Temple's inequality for the quantum dimer model on a graph of twelve sites and 22 bonds

The bonds ⟨ij⟩ are 1–2, 1–3, 2–4, 2–5, 2–6, 3–5, 3–6, 3–7, 3–8, 4–7, 4–8, 4–9, 5–8, 5–10, 6–7, 6–11, 7–10, 8–9, 8–12, 9–10, 9–11, 10–12. The states are the coverings of all sites by disjoint bonds. Each way of re-pairing two dimers has amplitude −t, and adds v to the energy of the covering that allows it. Enclose the lowest eigenvalue E₀ for
  (a) t = 1; v = −1
  (b) t = 1; v = 5
  (c) t = 1; v = −2

Bounds on energies and overlaps are rounded outwards (lower ones down, upper ones up). Percentages come from the rounded numbers as printed.

(a) No off-diagonal element is positive, so by Perron–Frobenius some ground state is nonnegative and has every symmetry. Up to the site permutation (1 12)(2 10)(3 8)(4 7)(6 9), the amplitudes (with their weights) are ψ₁ on [1–2 3–5 4–7 6–11 8–9 10–12] (2), ψ₂ on [1–2 3–5 4–7 6–11 8–12 9–10] (2), ψ₃ on [1–2 3–5 4–8 6–7 9–11 10–12] (2), ψ₄ on [1–2 3–5 4–9 6–11 7–10 8–12] (2), ψ₅ on [1–2 3–6 4–7 5–10 8–12 9–11] (2), ψ₆ on [1–2 3–7 4–9 5–10 6–11 8–12] (2), ψ₇ on [1–3 2–4 5–10 6–7 8–12 9–11] (2), ψ₈ on [1–3 2–5 4–7 6–11 8–12 9–10] (2). The weight w counts the configurations that share an amplitude. H is symmetric for the squared norm Σ wψ², and ⟨H⟩ = Σ wψ(Hψ)/Σ wψ². On the amplitudes, H acts as
  (Hψ)₁ = −2ψ₁ − ψ₂ − ψ₅
  (Hψ)₂ = −ψ₁ − 3ψ₂ − ψ₄ − ψ₈
  (Hψ)₃ = −ψ₃ − ψ₆
  (Hψ)₄ = −ψ₂ − 3ψ₄ − ψ₆ − ψ₇
  (Hψ)₅ = −ψ₁ − 2ψ₅ − ψ₈
  (Hψ)₆ = −ψ₃ − ψ₄ − 2ψ₆
  (Hψ)₇ = −ψ₄ − 2ψ₇ − ψ₈
  (Hψ)₈ = −ψ₂ − ψ₅ − ψ₇ − 3ψ₈

Delete row and column 2. What is left maps (1, 1, 4, 2, 2, 4, 4) to (−4, −3, −18, −9, −9, −16, −18), so none of its levels is below the smallest entry-by-entry ratio of the second vector to the first (Barta). By interlacing, the second level of these equations is at least β = −9/2. Then ⟨(H − E₀)(H − β)⟩ ≥ 0 gives E₀ ≥ ⟨H⟩ − σ²/(β − ⟨H⟩), for a state of variance σ² with ⟨H⟩ < β (Temple), while E₀ ≤ ⟨H⟩.

ψ = (2, 4, 0, 3, 2, 1, 2, 4) has Hψ = (−10, −21, −1, −16, −10, −5, −11, −20), and
  ⟨ψ|ψ⟩ = 8 + 32 + 18 + 8 + 2 + 8 + 32 = 108
  ⟨ψ|Hψ⟩ = −40 − 168 − 96 − 40 − 10 − 44 − 160 = −558
  ⟨Hψ|Hψ⟩ = 200 + 882 + 2 + 512 + 200 + 50 + 242 + 800 = 2888
So ⟨H⟩ = −558/108 = −31/6 ≤ −5.1666 and σ² = 2888/108 − (558/108)² ≈ 0.0463. In terms of the three sums, Temple's bound is (β⟨ψ|Hψ⟩ − ⟨Hψ|Hψ⟩)/(β⟨ψ|ψ⟩ − ⟨ψ|Hψ⟩), so E₀ ≥ [−(9/2)·(−558) − 2888]/[−(9/2)·108 + 558] = −377/72 ≥ −5.2362.

ψ = (6, 14, 1, 12, 6, 4, 8, 13) has Hψ = (−32, −73, −5, −62, −31, −21, −41, −67), and
  ⟨ψ|ψ⟩ = 72 + 392 + 2 + 288 + 72 + 32 + 128 + 338 = 1324
  ⟨ψ|Hψ⟩ = −384 − 2044 − 10 − 1488 − 372 − 168 − 656 − 1742 = −6864
  ⟨Hψ|Hψ⟩ = 2048 + 10658 + 50 + 7688 + 1922 + 882 + 3362 + 8978 = 35588
So ⟨H⟩ = −6864/1324 = −1716/331 ≤ −5.1842 and σ² = 35588/1324 − (6864/1324)² ≈ 0.0023. Then E₀ ≥ [−(9/2)·(−6864) − 35588]/[−(9/2)·1324 + 6864] = −2350/453 ≥ −5.1877. This state's squared overlap with the ground state is at least (β − ⟨H⟩)/(β − E₀) (Eckart), and so by the lower bound at least 0.994.

Hence −5.1877 ≤ E₀ ≤ −5.1842, a gap of 0.16% of the trial energy's depth below the best unsymmetrized configuration (at −3). Numerically (uncertified) E₀ ≈ −5.18524, so the lower bound has 70% of the slack.

(b) Now
  (Hψ)₁ = 10ψ₁ − ψ₂ − ψ₅
  (Hψ)₂ = −ψ₁ + 15ψ₂ − ψ₄ − ψ₈
  (Hψ)₃ = 5ψ₃ − ψ₆
  (Hψ)₄ = −ψ₂ + 15ψ₄ − ψ₆ − ψ₇
  (Hψ)₅ = −ψ₁ + 10ψ₅ − ψ₈
  (Hψ)₆ = −ψ₃ − ψ₄ + 10ψ₆
  (Hψ)₇ = −ψ₄ + 10ψ₇ − ψ₈
  (Hψ)₈ = −ψ₂ − ψ₅ − ψ₇ + 15ψ₈

Delete row and column 3. What is left maps (3, 1, 1, 3, 1, 2, 1) to (26, 10, 11, 26, 9, 18, 9), so β = 26/3.

ψ = (0, 0, 4, 0, 0, 1, 0, 0) has Hψ = (0, 0, 19, −1, 0, 6, 0, 0), and
  ⟨ψ|ψ⟩ = 32 + 2 = 34
  ⟨ψ|Hψ⟩ = 152 + 12 = 164
  ⟨Hψ|Hψ⟩ = 722 + 2 + 72 = 796
So ⟨H⟩ = 164/34 = 82/17 ≤ 4.8236 and σ² = 796/34 − (164/34)² ≈ 0.1453. Then E₀ ≥ [(26/3)·164 − 796]/[(26/3)·34 − 164] = 67/14 ≥ 4.7857.

ψ = (0, 0, 16, 0, 0, 3, 0, 0) has Hψ = (0, 0, 77, −3, 0, 14, 0, 0), and
  ⟨ψ|ψ⟩ = 512 + 18 = 530
  ⟨ψ|Hψ⟩ = 2464 + 84 = 2548
  ⟨Hψ|Hψ⟩ = 11858 + 18 + 392 = 12268
So ⟨H⟩ = 2548/530 = 1274/265 ≤ 4.8076 and σ² = 12268/530 − (2548/530)² ≈ 0.0347. Then E₀ ≥ [(26/3)·2548 − 12268]/[(26/3)·530 − 2548] = 7361/1534 ≥ 4.7985. This state's squared overlap with the ground state is at least 0.997.

Hence 4.7985 ≤ E₀ ≤ 4.8076, a gap of 4.7% of the trial energy's depth below the best unsymmetrized configuration (at 5). Numerically E₀ ≈ 4.80374, so the lower bound has 58% of the slack.

(c) Now
  (Hψ)₁ = −4ψ₁ − ψ₂ − ψ₅
  (Hψ)₂ = −ψ₁ − 6ψ₂ − ψ₄ − ψ₈
  (Hψ)₃ = −2ψ₃ − ψ₆
  (Hψ)₄ = −ψ₂ − 6ψ₄ − ψ₆ − ψ₇
  (Hψ)₅ = −ψ₁ − 4ψ₅ − ψ₈
  (Hψ)₆ = −ψ₃ − ψ₄ − 4ψ₆
  (Hψ)₇ = −ψ₄ − 4ψ₇ − ψ₈
  (Hψ)₈ = −ψ₂ − ψ₅ − ψ₇ − 6ψ₈

Delete row and column 2. What is left maps (1, 1, 5, 2, 2, 4, 5) to (−6, −4, −36, −14, −14, −26, −36), so β = −36/5.

ψ = (1, 4, 0, 3, 1, 1, 2, 3) has Hψ = (−9, −31, −1, −25, −8, −7, −14, −25), and
  ⟨ψ|ψ⟩ = 2 + 32 + 18 + 2 + 2 + 8 + 18 = 82
  ⟨ψ|Hψ⟩ = −18 − 248 − 150 − 16 − 14 − 56 − 150 = −652
  ⟨Hψ|Hψ⟩ = 162 + 1922 + 2 + 1250 + 128 + 98 + 392 + 1250 = 5204
So ⟨H⟩ = −652/82 = −326/41 ≤ −7.9512 and σ² = 5204/82 − (652/82)² ≈ 0.2415. Then E₀ ≥ [−(36/5)·(−652) − 5204]/[−(36/5)·82 + 652] = −91/11 ≥ −8.2728.

ψ = (5, 16, 1, 13, 5, 3, 7, 14) has Hψ = (−41, −128, −5, −104, −39, −26, −55, −112), and
  ⟨ψ|ψ⟩ = 50 + 512 + 2 + 338 + 50 + 18 + 98 + 392 = 1460
  ⟨ψ|Hψ⟩ = −410 − 4096 − 10 − 2704 − 390 − 156 − 770 − 3136 = −11672
  ⟨Hψ|Hψ⟩ = 3362 + 32768 + 50 + 21632 + 3042 + 1352 + 6050 + 25088 = 93344
So ⟨H⟩ = −11672/1460 = −2918/365 ≤ −7.9945 and σ² = 93344/1460 − (11672/1460)² ≈ 0.0219. Then E₀ ≥ [−(36/5)·(−11672) − 93344]/[−(36/5)·1460 + 11672] = −5816/725 ≥ −8.0221. This state's squared overlap with the ground state is at least 0.966.

Hence −8.0221 ≤ E₀ ≤ −7.9945, a gap of 1.4% of the trial energy's depth below the best unsymmetrized configuration (at −6). Numerically E₀ ≈ −7.9984, so the lower bound has 86% of the slack.